Casimir bounds for spins 5/2 on a polyhedron of 10 triangles and 4 quadrilaterals

All 11 sites have spin s = 5/2. H = Σ J Sᵢ·Sⱼ over 23 bonds:
J = 1 on the path 1–2–…–9, 1–7, 1–10, 4–9, 5–8, 5–9, 7–10, 8–10, 9–11, 10–11
J = −1 on 2–6, 2–11, 3–6, 3–11, 5–7, 9–10
Bound E₀, the lowest of its 3.6×10⁸ energies, by splitting H into solvable pieces.

Bounds, including those in the coupled state's steps, are rounded outwards (lower ones down, upper ones up). Gaps, the slack and its shares come from the printed numbers.

If H is a sum of pieces, E₀ is at least the sum of their lowest eigenvalues. S(A) sums the spins on the sites A, so S(A)² = Σ s(s+1) + 2Σ Sᵢ·Sⱼ. Two such spins of sizes a and b, coupled to c (written a ⊗ b → c), have S(A)·S(B) = [c(c+1) − a(a+1) − b(b+1)]/2. Images are under the 4 symmetries generated by (1 4)(2 3)(5 7)(9 10) and (5 9)(6 11)(7 10).

Minimizing each bond, E₀ ≥ −17×(5/2)×(5/2 + 1) − 6×(5/2)×(5/2) = −186.25. That would need S₅·S(4,6,8,9) = −4×8.75 = −35, below its minimum −27.5.

A star is a site with some of its neighbours. A linear program shares the couplings among stars:
  0.5 S₅·S(4,6,8,9) ≥ −0.5×(5/2)×(10 + 1) = −13.75; likewise S₇·S(1,6,8,10), S₉·S(4,5,8,11) and S₁₀·S(1,7,8,11)
  0.5 S₈·S(5,7,9,10) ≥ −0.5×(5/2)×(10 + 1) = −13.75
  0.5 S₁·S(2,7,10) ≥ −0.5×(5/2)×(15/2 + 1) = −10.625; likewise S₄·S(3,5,9)
  0.5 S₂·S(1,3) ≥ −0.5×(5/2)×(5 + 1) = −7.5; likewise S₃·S(2,4)
  0.5 S₆·S(5,7) ≥ −0.5×(5/2)×(5 + 1) = −7.5; likewise S₁₁·S(9,10)
  −S₂·S₆ ≥ −(5/2)×(5/2) = −6.25; likewise S₂·S₁₁, S₃·S₆ and S₃·S₁₁
  −S₅·S₇ ≥ −(5/2)×(5/2) = −6.25; likewise S₉·S₁₀
Pairs in several pieces get their full J: 2×0.5 = 1 on 1–2, 1–7, 2–3, 5–6, 5–8, 5–9 (and pairs equivalent by symmetry). So E₀ ≥ −4×13.75 − 13.75 − 2×10.625 − 2×7.5 − 2×7.5 − 4×6.25 − 2×6.25 = −157.5. No weights do better: ⟨Sᵢ·Sⱼ⟩ = −7.5 on 1–2, 2–3, 3–4, 5–6, 6–7, 9–11, 10–11; −6.875 on 1–7, 1–10, 4–5, 4–9, 5–8, 7–8, 8–9, 8–10; 6.25 on 2–6, 2–11, 3–6, 3–11, 5–7, 9–10; −6.25 on 5–9, 7–10 obeys all such inequalities at this energy. But it makes S(1,7,10)² = 26.25 + 2×(−2×6.875 − 6.25) = −13.75, below its minimum 0.75.

Adding triangles:
  0.5 S₈·S(5,7,9,10) ≥ −0.5×(5/2)×(10 + 1) = −13.75
  0.5 S₁·S(2,7,10) ≥ −0.5×(5/2)×(15/2 + 1) = −10.625; likewise S₄·S(3,5,9)
  0.25 S(1,7,10)² ≥ 0.25×(1/2)×(3/2) = 0.1875; likewise S(4,5,9)²
  0.5 S₂·S(1,3) ≥ −0.5×(5/2)×(5 + 1) = −7.5; likewise S₃·S(2,4)
  0.25 S(5,8,9)² ≥ 0.25×(1/2)×(3/2) = 0.1875; likewise S(7,8,10)²
  S₆·S(5,7) ≥ −(5/2)×(5 + 1) = −15; likewise S₁₁·S(9,10)
  −S₂·S₆ ≥ −(5/2)×(5/2) = −6.25; likewise S₂·S₁₁, S₃·S₆ and S₃·S₁₁
  −S₅·S₇ ≥ −(5/2)×(5/2) = −6.25; likewise S₉·S₁₀
Pairs in several pieces get their full J: 2×0.5 = 1 on 1–2, 1–7, 2–3, 5–8, 5–9 (and pairs equivalent by symmetry). Subtract the squares' s(s+1) terms, 3×8.75 = 26.25. So E₀ ≥ −13.75 − 2×10.625 + 2×0.1875 − 2×7.5 + 2×0.1875 − 2×15 − 4×6.25 − 2×6.25 − 26.25 = −143. Bicliques such as S(5,10)·S(7,8,9) gain nothing.

S(A)², S(B)² and S(A)·S(B) commute, so mixed pieces are solvable too, bonded or not:
  S₈·S(5,7,9,10) + (3/20) S(5,7,9,10)² is least at 5/2 ⊗ 8 → 11/2: (−45/2) + (3/20)×72 = −117/10
  S₁·S(2,7,10) + (9/40) S(2,7,10)² is least at 5/2 ⊗ 11/2 → 3: (−65/4) + (9/40)×(143/4) = −1313/160 [2 images]
  −(3/10) S(5,9)·S(7,10) + (1/8) S(5,9)² + (1/8) S(7,10)² is least at 5 ⊗ 5 → 10: −(3/10)×25 + (1/8)×30 + (1/8)×30 = 0
  −(9/20) S₂·S(6,7) + (57/200) S(6,7)² is least at 5/2 ⊗ 1 → 7/2: −(9/20)×(5/2) + (57/200)×2 = −111/200 [4 images]
  −(11/20) S₆·S(2,3) + (1/4) S(2,3)² is least at 5/2 ⊗ 2 → 9/2: −(11/20)×5 + (1/4)×6 = −5/4 [2 images]
  (43/100) S₆·S(5,7) − (1/2) S(5,7)² is least at 5/2 ⊗ 5 → 5/2: (43/100)×(−15) − (1/2)×30 = −429/20 [2 images]
Pairs in several pieces get their full J: 2×1/2 = 1 on 2–3; −9/20 − 11/20 = −1 on 2–6; 9/20 − 9/20 = 0 on 2–7; 57/100 + 43/100 = 1 on 5–6; 3/10 − 3/10 − 1 = −1 on 5–7; 9/20 + 3/10 + 1/4 = 1 on 5–9; 3/10 − 3/10 = 0 on 5–10 (and pairs equivalent by symmetry). Subtract the squares' s(s+1) terms, (373/100)×(35/4) = 2611/80. So E₀ ≥ −117/10 − 2×1313/160 − 4×111/200 − 2×5/4 − 2×429/20 − 2611/80 = −10837/100.

Any state's mean energy bounds E₀ from above. A collinear state with 5, 7, 9, 10 down frustrates 1–2, 2–3, 3–4, 5–9, 7–10 and gives −18×6.25 + 5×6.25 = −81.25. In a coupled state Sᵢ acts as gᵢS(A) (projection theorem), with g = 1 at first. Joining A to B adds the energy K times the product S(A)·S(B), where K = Σ J gᵢgⱼ over the bonds between them:
  Align S(1,3) to 5: g = 1/2.
  Align S(6,8) to 5: g = 1/2.
  Align S(9,10) to 5: g = 1/2, inner bonds −1×6.25 = −6.25.
  S(1,3) with S₂, 5 ⊗ 5/2 → 7/2: product (15.75 − 30 − 8.75)/2 = −11.5, K = 2×1×(1/2) = 1, energy −11.5; g scales by (30 − 11.5)/15.75 = 74/63 and −11/63.
  S(1,2,3) with S(6,8), 7/2 ⊗ 5 → 17/2: product (80.75 − 15.75 − 30)/2 = 17.5, K = −1×(−11/63)×(1/2) − 1×(1/2)×(37/63) = −13/63, energy −65/18; g scales by (15.75 + 17.5)/80.75 = 7/17 and 10/17.
  S(1,2,3,6,8) with S₇, 17/2 ⊗ 5/2 → 6: product (42 − 80.75 − 8.75)/2 = −23.75, K = 1×(37/153) + 2×1×(5/17) = 127/153, energy < −19.7140; g scales by (80.75 − 23.75)/42 = 19/14 and −5/14.
  S(1,2,3,6,7,8) with S₄, 6 ⊗ 5/2 → 17/2: product (80.75 − 42 − 8.75)/2 = 15, K = 1×(703/2142) = 703/2142, energy 3515/714; g scales by (42 + 15)/80.75 = 12/17 and 5/17.
  S(1,2,3,4,6,7,8) with S₅, 17/2 ⊗ 5/2 → 6: product (42 − 80.75 − 8.75)/2 = −23.75, K = 1×(5/17) + 2×1×(570/2023) − 1×(−30/119) = 2245/2023, energy < −26.3562; g scales by (80.75 − 23.75)/42 = 19/14 and −5/14.
  S(1…8) with S₁₁, 6 ⊗ 5/2 → 17/2: product (80.75 − 42 − 8.75)/2 = 15, K = −1×(−3971/42483) − 1×(13357/42483) < −0.220935, energy < −3.3140; g scales by (42 + 15)/80.75 = 12/17 and 5/17.
  S(1…8,11) with S(9,10), 17/2 ⊗ 5 → 7/2: product (15.75 − 80.75 − 30)/2 = −47.5, K > 0.569081, energy < −27.0313.
So E₀ ≤ −6.25 − 11.5 − 65/18 − 19.7140 + 3515/714 − 26.3562 − 3.3140 − 27.0313 < −92.853, with S = 7/2.

method | certified E₀ | relative gap to −98.182
23 bonds | ≥ −186.250 | 90%
+ 167 stars | ≥ −157.500 | 60%
+ 10 triangles | ≥ −143.000 | 46%
+ 16 bicliques | ≥ −143.000 | 46%
12 pieces as above | ≥ −108.370 | 10%
best mixed pieces found on pairs, ≤ 6 connected sites, stars or bicliques (0.3 s) | ≥ −106.788 | 8.8%
SDP, ⟨O†O⟩ ≥ 0 for O linear in the spins (20 moments, <0.1 s) | ≥ −123.343 | 26%
SDP, O quadratic (456 moments, 0.3 s) | ≥ −99.086 | 0.92%
collinear | ≤ −81.250 | 17%
coupled | ≤ −92.853 | 5.4%
matrix-product state (80 multiplets kept, S = 7/2, 6 s) | ≤ −98.182 | 0

Uncertified ⟨Sᵢ·Sⱼ⟩, averaged over images, in the matrix-product state (coupled state in brackets): −2.04 (−0.41) on 1–2, −6.08 (−6.17) on 1–7, −5.53 (−5.75) on 2–3, 2.20 (1.73) on 2–6, −7.11 (−6.91) on 5–6, 5.95 (6.12) on 5–7, −6.59 (−6.62) on 5–8, 5.63 (5.86) on 5–9. The last split's slack, −98.182 + 108.37 = 10.188, divides among its pieces by how far their means in that state (from unrounded correlations) exceed their minima:
piece | mean | minimum | share with images
−0.45 S₂·S(6,7) + 0.285 S(6,7)² | 0.61 | −0.555 | 46%
S₁·S(2,7,10) + 0.225 S(2,7,10)² | −7.08 | −1313/160 | 22%
0.43 S₆·S(5,7) − 0.5 S(5,7)² | −20.81 | −21.45 | 13%
−0.55 S₆·S(2,3) + 0.25 S(2,3)² | −0.81 | −1.25 | 9%
S₈·S(5,7,9,10) + 0.15 S(5,7,9,10)² | −10.98 | −11.7 | 7%
−0.3 S(5,9)·S(7,10) + 0.125 S(5,9)² + 0.125 S(7,10)² | 0.42 | 0 | 4%
Rounding makes the shares total 101%.